Ising model on the hcp lattice, with J₁, J₁′, J₂, J₃ and h

The infinite hcp lattice consists of the integer points (x, y, z) with x − y ≡ 0 mod 3 for even z and x − y ≡ 1 mod 3 for odd z, with metric R² = x² + xy + y² + 2z². Each site has a spin σ = ±1, and H = Σ J σᵢσⱼ − Σ h σᵢ, counting each pair once, with couplings labelled by symmetry class.

class | R² | example | pairs per site
1 | 3 | (0,0,0) to (1,1,0), Δz = 0 | 3
1′ | 3 | (0,0,0) to (1,0,1), Δz = ±1 | 3
2 | 6 | (0,0,0) to (0,2,1) | 3
3 | 8 | (0,0,0) to (0,0,2) | 1

Bound the ground-state energy per site, E₀, for (J₁, J₁′, J₂, J₃, h) = (3, −3, −1, 2, 1), (6, 1, 3, 3, 51), (6, −3, 6, 4, 41) and (10, 6, 8, −6, 75).

With spatial averages M = ⟨σ⟩ and C = ⟨σᵢσⱼ⟩, the energy per site is E = 3J₁C₁ + 3J₁′C₁′ + 3J₂C₂ + J₃C₃ − hM. An inequality that holds in every state of a small cluster can be averaged over all the cluster's symmetry images. That makes it a linear constraint on these moments in any configuration, periodic or not. Below, a, b, c, … are the values on a cluster's sites, in order, and brackets give the classes of their pairs. Each step adds a constraint that the last optimum violates, and minimizes E again. The steps were picked from a wider search, with the final certificate known.

For (3, −3, −1, 2, 1), E = −M + 9C₁ − 9C₁′ − 3C₂ + 2C₃. Term by term, E ≥ −24 at the moments (M, C₁, C₁′, C₂, C₃) = (1, −1, 1, 1, −1).
On the pair a (0,0,0), b (1,1,0) [in class 1], L₁ = ⟨(1−a)(1−b)⟩ = 1 − 2M + C₁ ≥ 0. It was −2 at the last optimum; now linear programming gives E ≥ −23 at (0, −1, 1, 1, −1).
On the equilateral triangle a (0,0,0), b (1,1,0), c (1,0,1) [ab in class 1; ac, bc in 1′], ⟨(a+b−c)²⟩ = 3 + 2C₁ − 4C₁′ ≥ 1, as the sum is odd, so L₂ = 1 + C₁ − 2C₁′ ≥ 0. It was −2; now E ≥ −14 at (0, −1, 0, 1, −1).
On (0,0,0), (0,2,1), (0,0,2) [ab, bc in 2; ac in 3], (a−b+c)² ≥ 1 gives L₃ = 1 − 2C₂ + C₃ ≥ 0. It was −2; now E ≥ −11 at (0, −1, 0, 0, −1).
On (0,0,0), (1,1,0), (−1,2,0) [all pairs in class 1], (a+b+c)² ≥ 1 gives L₄ = 1 + 3C₁ ≥ 0. It was −2; now E ≥ −25/3 at (1/3, −1/3, 1/3, 0, −1).
On (0,0,0), (0,0,2) [in class 3], L₅ = ⟨(1−a)(1−b)⟩ = 1 − 2M + C₃ ≥ 0. It was −2/3; now E ≥ −8 at (1/3, −1/3, 1/3, 1/3, −1/3).
On a (0,0,0), b (1,0,1), c (−1,1,1), d (0,2,1), e (0,0,2) [bc, bd, cd in 1; ab, ac, be, ce in 1′; ad, de in 2; ae in 3], ⟨(b+c+d−a−e)²⟩ = 5 + 6C₁ − 8C₁′ − 4C₂ + 2C₃ ≥ 1, so L₆ = 2 + 3C₁ − 4C₁′ − 2C₂ + C₃ ≥ 0. It was −4/3; now E ≥ −6 at (1/3, −1/3, 1/3, −1/3, −1/3).
On the triangular bipyramid a (1,0,−1), b (2,−1,0), c (0,0,0), d (1,1,0), e (1,0,1) [bc, bd, cd in 1; ab, ac, ad, be, ce, de in 1′; ae in 3], ⟨(b+c+d−a−e)²⟩ = 5 + 6C₁ − 12C₁′ + 2C₃ ≥ 1, so L₇ = 2 + 3C₁ − 6C₁′ + C₃ ≥ 0. It was −4/3; now E ≥ −16/3 at (1/3, −1/3, 1/3, 1/3, 1).
The certificate is E + 16/3 = (1/2)L₁ + (5/6)L₄ + (3/2)L₆ + (1/2)L₇, in which no term is negative. From above, a search of periodic cells suggests σ = −1 only where y + z ≡ 0 mod 3 (6-site cell). Per cell 12 of 18, 8 of 18, 8 of 18 and 4 of 6 pairs are antiparallel, and the moments are (1/3, −1/3, 1/9, 1/9, −1/3), so E₀ = −16/3.
Relative to the ordering energy (a uniformly random configuration’s energy minus this one’s), 16/3, the gap went 350%, 331%, 163%, 106%, 56%, 50%, 13%, 0, and dropping one constraint reopens it to 13% (L₁), 31% (L₄), 38% (L₆) or 13% (L₇). The simpler choice of σ = −1 only where 2x + 2y + z ≡ 0, 3 mod 4 (4-site cell) has moments (0, −1/3, 0, 0, −1), so the certificate's nonzero term is L₁ = 2/3, and it lies (1/2)·(2/3) = 1/3 above the lower bound.

For (6, 1, 3, 3, 51), E = −51M + 18C₁ + 3C₁′ + 9C₂ + 3C₃. With L₁ to L₇, E ≥ −42 at (1, 1, −1, −1, 1).
On (0,0,0), (0,2,1) [in class 2], L₈ = ⟨(1−a)(1−b)⟩ = 1 − 2M + C₂ ≥ 0. It was −2; now E ≥ −30 at (1/3, −1/3, −1, −1/3, −1/3).
On (0,0,0), (1,0,1), (0,0,2) [ab, bc in 1′; ac in 3], (a+b+c)² ≥ 1 gives L₉ = 1 + 2C₁′ + C₃ ≥ 0. It was −4/3; now E ≥ −28 at (1/3, −1/3, −1/3, −1/3, −1/3).
On the square a (0,0,0), b (1,1,0), c (−1,1,1), d (0,2,1) [ab, cd in 1; ac, bd in 1′; ad, bc in 2], ⟨(a+b+c+d−1)²⟩ = 5 − 8M + 4C₁ + 4C₁′ + 4C₂ ≥ 1, so L₁₀ = 1 − 2M + C₁ + C₁′ + C₂ ≥ 0. It was −2/3; now E ≥ −129/5 at (2/5, −1/5, 1/5, −1/5, −1/5).
On the regular octahedron a (0,0,0), b (1,1,0), c (−1,2,0), d (1,0,1), e (−1,1,1), f (0,2,1) [ab, ac, bc, de, df, ef in 1; ad, ae, bd, bf, ce, cf in 1′; af, be, cd in 2], ⟨(a+b+c+d+e+f−3)²⟩ = 15 − 36M + 12C₁ + 12C₁′ + 6C₂ ≥ 1, so L₁₁ = 7 − 18M + 6C₁ + 6C₁′ + 3C₂ ≥ 0. It was −4/5; now E ≥ −49/2 at (1/2, 0, 1/3, 0, 0).
The certificate is E + 49/2 = (39/8)L₁ + (15/8)L₅ + (9/8)L₇ + (33/8)L₈ + (13/8)L₁₁. Take σ = −1 only at (0,0,0), (1,0,1), with periods (1,1,2), (1,1,−2), (−2,4,0) (8-site cell). Per cell 12 of 24, 8 of 24, 12 of 24 and 4 of 8 pairs are antiparallel, which matches the optimum, so E₀ = −49/2.
Relative to the ordering energy, 49/2, the gap went 71%, 22%, 14%, 5.3%, 0, and dropping one constraint reopens it to 5.3% (L₁), 6.1% (L₅), 6.1% (L₇), 24% (L₈) or 5.3% (L₁₁). As C₁′ = 1/3 − L₁ − (1/2)L₈ + (1/6)L₁₁, any configuration within ε of E₀ has 1/3 − (8/39)ε ≤ C₁′ ≤ 1/3 + (4/39)ε.

For (6, −3, 6, 4, 41), E = −41M + 18C₁ − 9C₁′ + 18C₂ + 4C₃. With L₁ to L₁₁, E ≥ −26 at (1/3, −5/27, 5/27, −1/3, −1/3).
On a (1,0,−1), b (1,−2,0), c (2,−1,0), d (0,0,0), e (3,0,0), f (1,1,0), g (−1,2,0), k (1,0,1), add these lines, whose means follow the arrows:
  −2(a + b + c + d + e + f + g + k) → −16M
  2(cd + cf + df) + bc + bd + ce + dg + ef + fg → 12C₁
  ab + ae + ag + bk + ek + gk → 6C₂
  ak → C₃
Over 2⁸ states the least sum is −9, so L₁₂ = 9 − 16M + 12C₁ + 6C₂ + C₃ ≥ 0. It was −8/9; now E ≥ −178/7 at (1/7, −1/7, 1/7, −5/7, −5/7).
On the sites of L₃, (a+b+c)² ≥ 1 gives L₁₃ = 1 + 2C₂ + C₃ ≥ 0. It was −8/7; now E ≥ −25 at (1/3, −1/9, 2/9, −1/3, −1/3).
The certificate is E + 25 = L₅ + (3/2)L₇ + (21/2)L₈ + (9/8)L₁₂ + (3/8)L₁₃. Take σ = −1 only at (2,1,−1), (0,0,0), (1,0,1), (1,3,1), (0,3,2), (0,2,3), (3,0,4), (1,1,4), with periods (2,2,0), (−2,4,0), (0,0,6) (24-site cell). Per cell 40 of 72, 28 of 72, 48 of 72 and 16 of 24 pairs are antiparallel, which matches the optimum, so E₀ = −25.
Relative to the ordering energy, 25, the gap went 4.0%, 1.7%, 0, and dropping one constraint reopens it to 1.6% (L₅), 8.0% (L₇), 66% (L₈), 4.0% (L₁₂) or 1.7% (L₁₃). For general couplings the multipliers are (J₁′ + 4J₃ + h − 2J₁ − 6J₂)/6 on L₅, −J₁′/2 on L₇, (6J₂ + 2h − 10J₁ − 7J₁′ − 4J₃)/6 on L₈, (2J₁ + J₁′)/8 on L₁₂ and (2J₁ + 5J₁′ + 24J₂ + 8J₃ − 4h)/24 on L₁₃. Varying h alone, the proof holds for 35 ≤ h ≤ 173/4. Below 35 the structure is beaten by σ = −1 only where x + y + z ≡ 0 mod 2 (4-site cell), with moments (0, −1/3, 1/3, −1, 1).

For (10, 6, 8, −6, 75), E = −75M + 30C₁ + 18C₁′ + 24C₂ − 6C₃. With L₁ to L₁₃, E ≥ −125/3 at (1/3, −2/9, 2/9, −1/3, 1).
On a (2,−1,0), b (0,0,0), c (3,0,0), d (1,1,0), e (−1,2,0), f (2,2,0), g (0,3,0), k (1,0,1), l (2,1,1), m (0,2,1), add:
  −2(a + b + c + e + f + g) − 3(k + l + m) − 5d → −26M
  ac + ad + bd + be + cd + de + df + dg + fg + kl + km + lm → 12C₁
  ak + bk + cl + dk + dl + dm + em + fl + gm → 9C₁′
  al + bm + ck + ek + fm + gl → 6C₂
Over 2¹⁰ states the least sum is −11, so L₁₄ = 11 − 26M + 12C₁ + 9C₁′ + 6C₂ ≥ 0. It was −1/3; now E ≥ −534/13 at (4/13, −3/13, 3/13, −5/13, 1).
On a (2,−1,0), b (0,0,0), c (3,0,0), d (1,1,0), e (−1,2,0), f (2,2,0), g (0,3,0), k (3,−1,1), l (1,0,1), m (−1,1,1), o (2,1,1), p (0,2,1), r (1,3,1), add:
  −2(k + m + r) − 5(a + b + c + e + f + g) − 6d − 14(l + o + p) → −84M
  6(lo + lp + op) + 2(ab + ac + ad + bd + be + cd + cf + de + df + dg + eg + fg + kl + ko + lm + mp + or + pr) → 54C₁
  2(dl + do + dp) + al + bl + co + ep + fo + gp → 12C₁′
  4(ao + bp + cl + el + fp + go) → 24C₂
  ap + bo + cp + eo + fl + gl − (am + bk + cr + er + fk + gm) → 0, in a further class 4, with R² = 9
Over 2¹³ states the least sum is −42, so L₁₅ = 7 − 14M + 9C₁ + 2C₁′ + 4C₂ ≥ 0. It was −6/13; now E ≥ −1623/40 at (13/40, −3/20, 3/20, −7/20, 1).
The certificate is E + 1623/40 = (657/80)L₈ + (213/80)L₁₀ + (117/80)L₁₄ + (87/80)L₁₅ + 6(1 − C₃). Take σ = −1 only where x + y + 3z ≡ 0, 2 mod 6 (12-site cell). Per cell 20 of 36, 16 of 36, 24 of 36 and 0 of 12 pairs are antiparallel, and the moments are (1/3, −1/9, 1/9, −1/3, 1), so −1623/40 ≤ E₀ ≤ −121/3. The gap, (87/80)·(2/9) = 29/120, comes from L₁₅ = 2/9. The search did not close it.
Relative to the ordering energy, 121/3, the gap went 3.3%, 1.8%, 0.60%, and dropping one constraint widens it to 22% (L₈), 3.6% (L₁₀), 0.94% (L₁₄) or 1.8% (L₁₅). The simpler choice of σ = −1 only at (0,0,0), (1,0,1), (2,1,1), with periods (0,0,2), (2,2,0), (−2,4,0) (8-site cell) has moments (1/4, −1/6, 1/6, −1/2, 1), so the certificate's nonzero terms are L₁₄ = 1 and L₁₅ = 1/3, and it lies (117/80)·1 + (87/80)·(1/3) = 73/40 above the lower bound.

The searches whose results were kept took 0.7 s.